Slowest relaxation of recombination at two loci

N particles react by
A + E ⇌ B + D, k = 2 forward, 2 back
A + F ⇌ C + D, k = 9 forward, 2 back
B + F ⇌ C + E, k = 18 forward, 4 back
at rates k·nn′/N, or k·n(n − 1)/N for like reactants. Bound the master equation's least nonzero decay rate Δ, over all compositions, as N → ∞.

All bounds are rounded outwards (lower ones down, upper ones up). The percentage width comes from the printed bounds.

Write dp/dt = −Hp/N. Detailed balance holds at A:B:C:D:E:F = 1:1:3:3:3:2, so H is similar to a sum of positive terms hᵢⱼ, one for each pair of particles. It conserves n(B) + n(C) − n(D), n(B) + n(E) and n(C) + n(F). Two particles: H = [[2,−2], [−2,2]] on AE,BD; H = [[9,−2], [−9,2]] on AF,CD; H = [[18,−4], [−18,4]] on BF,CE; and H = 0 on any other pair. So a pair term has norm 22.

Upper bounds. The fractions obey a′ = −2ae − 9af + 2bd + 2cd, b′ = 2ae − 2bd − 18bf + 4ce, c′ = 9af + 18bf − 2cd − 4ce, d′ = 2ae + 9af − 2bd − 2cd, e′ = −2ae + 2bd + 18bf − 4ce, f′ = −9af − 18bf + 2cd + 4ce. Near an equilibrium, linear observables are eigenfunctions up to an error of order 1/√N, so each nonzero eigenvalue x of the linearized dynamics is at least Δ. Among the species present, its matrix is minus the Jacobian. For absent species it is instead minus the rate matrix of one such particle in that background, which counts as lost when a reaction leaves two of them. A search for equilibria with low x gave these examples. By composition A:B:C:D:E:F,
1:0:0:0:0:0 has [[0,0,0,0,0,0], [0,0,0,0,0,0], [0,0,0,0,0,0], [0,0,0,0,0,0], [0,0,0,0,2,0], [0,0,0,0,0,9]], x⁴(x − 2)(x − 9) = 0, so Δ ≤ 2.
0:1:0:0:0:0 has [[0,0,0,0,0,0], [0,0,0,0,0,0], [0,0,0,0,0,0], [0,0,0,2,0,0], [0,0,0,0,0,0], [0,0,0,0,0,18]], x⁴(x − 2)(x − 18) = 0, so Δ ≤ 2.
0:0:1:0:0:0 has [[0,0,0,0,0,0], [0,0,0,0,0,0], [0,0,0,0,0,0], [0,0,0,2,0,0], [0,0,0,0,4,0], [0,0,0,0,0,0]], x⁴(x − 2)(x − 4) = 0, so Δ ≤ 2.
0:0:0:1:0:0 has [[0,0,0,0,0,0], [0,2,0,0,0,0], [0,0,2,0,0,0], [0,0,0,0,0,0], [0,0,0,0,0,0], [0,0,0,0,0,0]], x⁴(x − 2)² = 0, so Δ ≤ 2.
0:0:0:0:1:0 has [[2,0,0,0,0,0], [0,0,0,0,0,0], [0,0,4,0,0,0], [0,0,0,0,0,0], [0,0,0,0,0,0], [0,0,0,0,0,0]], x⁴(x − 2)(x − 4) = 0, so Δ ≤ 2.
0:0:0:1:1:0 has [[1,−1,0,0,0,0], [−1,1,0,0,0,0], [0,0,3,0,0,0], [0,0,0,0,0,0], [0,0,0,0,0,0], [0,0,0,0,0,0]], x⁴(x − 2)(x − 3) = 0, so Δ ≤ 2.

Lower bounds. H² sums products of pair terms that coincide (≥ 0), share one particle (T) or are disjoint (R ≥ 0). If T + tR ≥ κH for n particles and some fixed t, averaging over the n-subsets of N particles gives T + tR(n − 3)/(N − 3) ≥ κH(N − 2)/(n − 2). For large N the left side is at most H², so Δ ≥ κ/(n − 2). For n = 3, κ is the least generalized eigenvalue away from the zero mode. On the classes of connected states on which H acts, leaving out repeated spectra:
AAE,ABD: H = [[4,−2], [−4,2]], T = [[8,−4], [−8,4]], κ = 2
AAF,ACD: H = [[18,−2], [−18,2]], T = [[162,−18], [−162,18]], κ = 9
ABF,ACE,BCD: H = [[27,−4,−2], [−18,6,−2], [−9,−2,4]], T = [[324,−40,−32], [−180,16,24], [−144,24,8]], 5κ² − 52κ − 112 = 0, κ = (26 − 2√309)/5
AEF,BDF,CDE: H = [[11,−2,−2], [−2,20,−4], [−9,−18,6]], T = [[36,−18,−4], [−18,72,−12], [−18,−54,16]], 6κ² − 40κ + 63 = 0, κ = (20 − √22)/6
BBF,BCE: H = [[36,−4], [−36,4]], T = [[648,−72], [−648,72]], κ = 18
BCF,CCE: H = [[18,−8], [−18,8]], T = [[72,−32], [−72,32]], κ = 4
That proves nothing.
For n = 4, t = 1, κ is the least generalized eigenvalue away from the zero mode. On the worst classes of connected states on which H acts, leaving out repeated spectra:
AAAE,AABD: H = [[6,−2], [−6,2]], T + R = [[24,−8], [−24,8]], κ = 4
AABF,AACE,ABCD: H = [[36,−4,−2], [−18,8,−2], [−18,−4,4]], T + R = [[810,−80,−50], [−360,40,20], [−450,40,30]], 3κ² − 70κ + 50 = 0, κ = (35 − 5√43)/3
AAEE,ABDE,BBDD: H = [[8,−2,0], [−8,4,−8], [0,−2,8]], T + R = [[48,−16,16], [−64,32,−64], [16,−16,48]], (κ − 4)(κ − 8) = 0, κ = 4
AAEF,ABDF,ACDE,BCDD: H = [[22,−2,−2,0], [−4,29,−4,−4], [−18,−18,8,−4], [0,−9,−2,8]], T + R = [[314,−58,−30,16], [−116,454,−44,−88], [−270,−198,62,24], [72,−198,12,48]], 59κ³ − 1865κ² + 15632κ − 17508 = 0, κ = 1.319
AAFF,ACDF,CCDD: H = [[36,−2,0], [−36,11,−8], [0,−9,8]], T + R = [[972,−72,16], [−1296,144,−64], [324,−72,48]], κ² − 33κ + 144 = 0, κ = (33 − 3√57)/2
ABBF,ABCE,BBCD: H = [[45,−4,−2], [−36,6,−4], [−9,−2,6]], T + R = [[1296,−112,−64], [−1008,92,40], [−288,20,24]], 7κ² − 214κ + 352 = 0, κ = (107 − √8985)/7
ABCF,ACCE,BCCD: H = [[27,−8,−4], [−18,10,−2], [−9,−2,6]], T + R = [[414,−112,−72], [−252,64,48], [−162,48,24]], 7κ² − 102κ − 96 = 0, κ = (51 − √3273)/7
ABEF,ACEE,BBDF,BCDE: H = [[29,−8,−4,−2], [−18,12,0,−2], [−2,0,40,−4], [−9,−4,−36,8]], T + R = [[508,−144,−188,−20], [−324,104,144,4], [−94,32,944,−100], [−90,8,−900,116]], 28κ³ − 1196κ² + 13301κ − 19270 = 0, κ = 1.698
ABFF,ACEF,BCDF,CCDE: H = [[54,−4,−2,0], [−36,15,−2,−4], [−18,−2,22,−8], [0,−9,−18,12]], T + R = [[2106,−184,−122,32], [−1656,214,78,−48], [−1098,78,242,−88], [648,−108,−198,104]], 21κ³ − 1133κ² + 12685κ − 39143 = 0, κ = 5.575
ADEF,BDDF,CDDE: H = [[11,−4,−4], [−2,22,−4], [−9,−18,8]], T + R = [[58,−44,−16], [−22,152,−24], [−36,−108,40]], 13κ² − 154κ + 436 = 0, κ = (77 − 3√29)/13
AEEF,BDEF,CDEE: H = [[13,−2,−2], [−4,20,−8], [−9,−18,10]], T + R = [[80,−22,−8], [−44,148,−56], [−36,−126,64]], 7κ² − 93κ + 302 = 0, κ = (93 − √193)/14
That proves nothing.

Lower bounds on Δ as n grows. Knabe's version uses only the n-particle gap ε and the pair term's norm, and the other columns are κ/(n − 2):
n | largest matrix | gap ε of H ≥ | Knabe (ε − 22)/(n − 2) | t = 0 | t = 1 | t = 100 | seconds
3 | 3 | 6 | none | fails (≈ −1.8) | fails (≈ −1.8) | fails (≈ −1.8) | 0.04
4 | 4 | 8 | none | fails (≈ −0.44) | fails (≈ −0.44) | fails (≈ −0.44) | 0.08
5 | 5 | 10 | none | 0.285 | 0.285 | 0.285 | 0.5
7 | 8 | 14 | none | 1.01 | 1.01 | 1.01 | 1
10 | 14 | 20 | none | 1.47 | 1.47 | 1.47 | 4

So 1.47 ≤ Δ ≤ 2, a width of 27% of the upper bound. A worst state (uncertified) at n = 10, t = 100 has mean composition 2:18:70:8:2:<1%, against 0:0:100:0:0:0% for the nearest tied best equilibrium above.